Delsarte–Yudin bounds for 45 particles on the sphere S² with the image-screened repulsion 1/r − 1/√(r² + 0.09)

N = 45 classical particles lie on the unit sphere in ℝ³, and r is the chord between two. The energy E sums 1/r − 1/√(r² + 0.09) over all 990 pairs, and E₀ is its minimum.

Bounds are rounded outwards (lower ones down, upper ones up). Gaps come from the printed bounds.

Write 1/r − 1/√(r² + 0.09) as f(t), with t = x·y = 1 − r²/2. The zonal polynomials of S² are P₁ = t, P₂ = (3t² − 1)/2, P₃ = (5t³ − 3t)/2, P₄ = (35t⁴ − 30t² + 3)/8, P₅ = (63t⁵ − 70t³ + 15t)/8, P₆ = (231t⁶ − 315t⁴ + 105t² − 5)/16, P₇ = (429t⁷ − 693t⁵ + 315t³ − 35t)/16, … By the addition theorem, each structure factor S_k = 1 + (2/45) Σ_pairs P_k(t) is a sum of squares. For h = Σ c_k P_k,
E = 1012.5 c₀ − 22.5 h(1) + Σ_pairs (f − h) + 22.5 Σ_(k≥1) c_k S_k,
so E₀ ≥ 1012.5 c₀ − 22.5 h(1) if h ≤ f and c₁, c₂, … ≥ 0.

Where should h touch f? The uniform moments are ⟨t^j⟩ = 0, 1/3, 0, 1/5, 0, 1/7, 0, 1/9, 0, … If S₁ to S_m vanished, a particle's 44 partners would have Σ t^j = 45⟨t^j⟩ − 1 = −1, 14, −1, 8, −1, 38/7, −1, 4, −1, … up to j = m. Rule m, the Gauss or Radau quadrature for these sums, puts w partners at each root t of a polynomial. As f's derivatives are nonnegative, its Hermite interpolant there is an h ≤ f. Each has c_k ≥ 0, and proves E₀ ≥ 22.5 Σ w f. The last column is the rule's own 1 + Σ w P_(m+1)(t), which no real configuration can make negative. The table skips some m, and its entries are calculated from the unrounded t and w.
m | polynomial | t (w) | f(t) | lower bound | S_(m+1)
1 | 44t + 1 | −0.023 (44) | 0.01489 | 14.7 | −21
2 | (t + 1)(43t − 13) | −1 (10.98), 0.302 (33.02) | 0.005532, 0.02605 | 20.7 | −23
3 | 41t² + 2t − 13 | −0.588 (21.94), 0.539 (22.06) | 0.007785, 0.04742 | 27.3 | −15
4 | (t + 1)(65t² − 22t − 13) | −1 (4.86), −0.309 (22.45), 0.647 (16.68) | 0.005532, 0.01036, 0.06941 | 31.8 | −16
6 | (t + 1)(77t³ − 25t² − 33t + 5) | −1 (2.72), −0.589 (14.31), 1/7 (16.94), 0.771 (10.03) | 0.005532, 0.007775, 0.01929, 0.1269 | 38.83 | −12
7 | 203t⁴ + 28t³ − 162t² − 12t + 15 | −0.867 (7.52), −0.366 (14.12), 0.290 (14.21), 0.804 (8.15) | 0.006128, 0.009731, 0.02540, 0.1568 | 41.00 | −9.1
9 | 84t⁵ + 21t⁴ − 84t³ − 14t² + 16t + 1 | −0.912 (4.99), −0.568 (10.11), −0.060 (12.12), 0.455 (10.53), 0.835 (6.26) | 0.005913, 0.007936, 0.01412, 0.03728, 0.1977 | 43.001 | −5.4
10 | (t + 1)(231t⁵ − 21t⁴ − 210t³ + 14t² + 35t − 1) | −1 (1.13), −0.822 (6.5), −0.448 (9.98), 0.028 (11.02), 0.493 (9.47), 0.840 (5.91) | 0.005532, 0.006350, 0.008923, 0.01606, 0.04129, 0.2065 | 43.289 | −2.5
11 | 693t⁶ + 462t⁵ − 735t⁴ − 420t³ + 175t² + 70t − 5 | −0.951 (2.84), −0.741 (6.54), −0.383 (9.36), 0.063 (10.35), 0.504 (9.1), 0.841 (5.82) | 0.005740, 0.006793, 0.009553, 0.01694, 0.04260, 0.2086 | 43.347 | 4.9
At m = 12, the rule has a root outside (−1, 1). Rule 11 has S₁₃ = 10, S₁₄ = −4.2, S₁₅ = −2.1, S₁₆ = 1.6, S₁₇ = −0.73.

For an explicit h of degree 6, round the nodes to −1, −0.6, −0.6, 0.1, 0.1, 0.8, 0.8 (doubled where h is tangent). Calculated unrounded and shown to 5 decimals, f's divided differences are
order 0: 0.00553, 0.0077, 0.0077, 0.01796, 0.01796, 0.15257, 0.15257
order 1: 0.00542, 0.00712, 0.01466, 0.02922, 0.19229, 1.0374
order 2: 0.00425, 0.01078, 0.0208, 0.23296, 1.20729
order 3: 0.00593, 0.01432, 0.15154, 1.39191
order 4: 0.00762, 0.09802, 0.88598
order 5: 0.05022, 0.56283
order 6: 0.28478
h = 0.00553 + 0.00542(t + 1) + 0.00425(t + 1)(t + 0.6) + 0.00593(t + 1)(t + 0.6)² + 0.00762(t + 1)(t + 0.6)²(t − 0.1) + 0.05022(t + 1)(t + 0.6)²(t − 0.1)² + 0.28478(t + 1)(t + 0.6)²(t − 0.1)²(t − 0.8)
= 0.01472 + 0.03407t − 0.00098t² − 0.15882t³ − 0.02579t⁴ + 0.39196t⁵ + 0.28478t⁶
= 0.04992 + 0.10676 P₁ + 0.12022 P₂ + 0.11068 P₃ + 0.08287 P₄ + 0.04977 P₅ + 0.01973 P₆.
Here f − h = (t + 1)(t + 0.6)²(t − 0.1)²(t − 0.8)² f⁽⁷⁾(ξ)/5040 ≥ 0, h(1) = 0.53995 and E₀ ≥ 38.3.

Rule 11 violates S₁₄ ≥ 0. Linear programs go further, with h ≤ f proved in interval arithmetic.
degree | k > 11 held at S_k ≈ 0 | nearest shells t (w) with w ≥ 0.01, uncertified | lower bound | next S_k ≤ −0.002 (k ≤ 32) | seconds
14 | 14 | 0.069 (10.18), 0.505 (9.05), 0.842 (5.81) | 43.352 | S₁₅ = −6.3 | 0.2
15 | 14, 15 | 0.092 (9.21), 0.508 (8.89), 0.842 (5.79) | 43.362 | S₁₆ = −5.4 | 0.1
16 | 14, 15, 16 | 0.155 (6.13), 0.513 (8.59), 0.842 (5.77) | 43.373 | S₁₇ = −5.2 | 0.1
17 | 14, 15, 16, 17 | 0.272 (3.49), 0.523 (7.93), 0.842 (5.74) | 43.386 | S₁₈ = −4.1 | 0.1
32 | 14, 15, 16, 17, 18, 19, 20, 23, 24, 29, 30, 31 | 0.424 (5.01), 0.557 (4.87), 0.843 (5.68) | 43.404 | – | 0.2

The best of 1000 numerical descents has, numerically, the point group D3, 8 kinds of site and the Delaunay coordinations 5 (×12), 6 (×33), with t from −1 to 0.864. Its verified energy gives 43.404 ≤ E₀ ≤ 43.587. Relative to the upper bound, the gap is 66% at degree 1, 53% at 2, 37% at 3, 27% at 4, 11% at 6, 5.9% at 7, 1.3% at 9, 0.68% at 10, 0.55% at 11, 0.54% at 14, 0.52% at 15, 0.49% at 16, 0.46% at 17 and 0.42% at 32.

Of the remaining gap of 0.183, Σ (f − h) supplies 40.5% (all shares are uncertified, and from unrounded values). Here the trial's pairs are assigned to the relaxed optimum's nearest shell in t, for the first 7 of 12:
r | partners, relaxed | partners, trial | share of gap
0.560 | 5.68 | 5.73 | 35.9%
0.941 | 4.87 | 4.67 | 3.8%
1.073 | 5.01 | 5.47 | 0.5%
1.363 | 7.66 | 7.47 | 0.3%
1.499 | 3.87 | 3.47 | under 0.1%
1.679 | 4.38 | 3.6 | under 0.1%
1.712 | 3.28 | 5.2 | under 0.1%
The S_k supply 59.5%, with 21.5% from those that the next table leaves out. Forbidding P_k at degree 32 adds the last column to the relative gap. A 0 means zero within the solvers' tolerance.
k | c_k | relaxed S_k | trial S_k | share of gap | loss
1 | 0.142 | 0 | 0 | 0% | 83%
2 | 0.169 | 0 | 0.00018 | 0.4% | 61%
7 | 0.0536 | 0 | 0.013 | 8.9% | 8.3%
9 | 0.0163 | 0 | 0.047 | 9.5% | 2.2%
10 | 0.00665 | 0 | 0.014 | 1.2% | 0.69%
11 | 0.00172 | 0 | 0.78 | 16.7% | 0.088%
12 | 0 | 7.7 | 6.8 | 0% | 0
13 | 0 | 2.9 | 2.0 | 0% | 0
14 | 0.000578 | 0 | 0.18 | 1.3% | 0.070%

No slack term can exceed the gap, so a ground state has every r ≥ 0.34 (by interval bounds on the last f − h; the trial's least is 0.521) and S₁ ≤ 0.183/(22.5c₁) ≤ 0.058, or |Σx| ≤ 1.7.